A particle in a convex heptagon

The vertices are A(0, 0), B(6, 2), C(7, 4), D(6, 6), E(5, 6), F(1, 5) and G(0, 1). Bound the lowest eigenvalue λ of the continuum −∇² with hard walls.

Bounds are rounded outwards (lower ones down, upper ones up), and mean energies are rounded up. Gaps and errors come from the printed bounds.

Each side has a linear function d that vanishes on it, and a point's distance from it is d/|∇d|.

side | function | length | value at (7/2, 7/2) | length/distance
AB | d₁ = 3y − x | 2√10 | 7 | 20/7
BC | d₂ = y + 10 − 2x | √5 | 13/2 | 10/13
CD | d₃ = 18 − 2x − y | √5 | 15/2 | 2/3
DE | d₄ = 6 − y | 1 | 5/2 | 2/5
EF | d₅ = x + 19 − 4y | √17 | 17/2 | 2
FG | d₆ = 4x + 1 − y | √17 | 23/2 | 34/23
GA | d₇ = x | 1 | 7/2 | 2/7

The area is S = 27, the perimeter P = 21.043, and the last column adds up to Q = 8.4570. As 15d₁ + 11d₅ + d₆ = 210, the inradius is R ≤ 210/(15√10 + 11√17 + √17) ≤ 2.167. With j = 2.4048255… the first zero of J₀, the classical inequalities for convex regions give:

name | inequality | bound
Hersch | λ ≥ (π/2R)² | 0.5254
Makai | λ ≥ (πP/4S)² | 0.3746
Faber–Krahn | λ ≥ πj²/S | 0.6729
Pólya–Szegő | λ ≤ j²Q/2S | 0.9058
Pólya | λ ≤ (πP/2S)² | 1.499

Next, |∇ψ|² = (∂yψ)² + (∂xψ)². The longest chords in these directions are (14/3)×(0, 1) (between F and (1, 1/3)) and (25/4)×(1, 0) (between C and (3/4, 4)). On a chord t×v, the squared derivative along v costs at least π²/t², so λ ≥ π²(9/196 + 16/625) ≥ 0.7058.

Barta's bound is the infimum of −∇²φ/φ for a positive φ. With φ = d₁^0.9 d₂^0.1 d₃^0.9 d₅^0.8 d₆^0.5 d₇^0.5 that ratio is

0.9/d₁² + 0.45/d₂² + 0.45/d₃² + 2.72/d₅² + 4.25/d₆² + 0.25/d₇² − 0.9/(d₁d₂) + 1.62/(d₁d₃) + 18.72/(d₁d₅) + 6.3/(d₁d₆) + 0.9/(d₁d₇) − 0.54/(d₂d₃) + 0.96/(d₂d₅) + 0.9/(d₂d₆) + 0.2/(d₂d₇) − 2.88/(d₃d₅) + 6.3/(d₃d₆) + 1.8/(d₃d₇) − 6.4/(d₅d₆) − 0.8/(d₅d₇) − 2/(d₆d₇).

Exact Bernstein coefficients on 25 triangles show it to be at least 0.538. At (3.2, 3.8), where d = (8.2, 7.4, 7.8, 2.2, 7, 10, 3.2), it is 0.5395. This bound is below Faber–Krahn's.

Crouzeix–Raviart elements prove λ₂ ≥ 1.52, so Temple's bound is mean − variance/(1.52 − mean). The trial states are d₁d₂d₃d₄d₅d₆d₇ times a polynomial. The mean energy and variance below belong to the polynomial that is best for Temple, and Rayleigh's upper bound has its own.

degree | terms | mean | variance | Temple | Rayleigh | gap/Rayleigh | time
0 | 1 | 1.053 | 0.838 | no bound | 1.053 | – | 6 ms
1 | 3 | 0.8918 | 0.3592 | 0.3200 | 0.8740 | 63% | 7 ms
2 | 6 | 0.8650 | 0.2991 | 0.4083 | 0.8283 | 51% | 9 ms
4 | 15 | 0.8587 | 0.20805 | 0.5440 | 0.8073 | 33% | 10 ms
6 | 28 | 0.8708 | 0.13607 | 0.6612 | 0.8024 | 18% | 30 ms
8 | 45 | 0.8850 | 0.10943 | 0.7126 | 0.8009 | 11% | 40 ms

Lehmann–Goerisch with 1001 quintic finite-element functions gives 0.7996580 ≤ λ ≤ 0.7996593. Measured from the latter, Temple's error at degree 8 is about 70 times Rayleigh's. At G, with 166.0°, ψ grows as r^1.08, but these polynomials as r².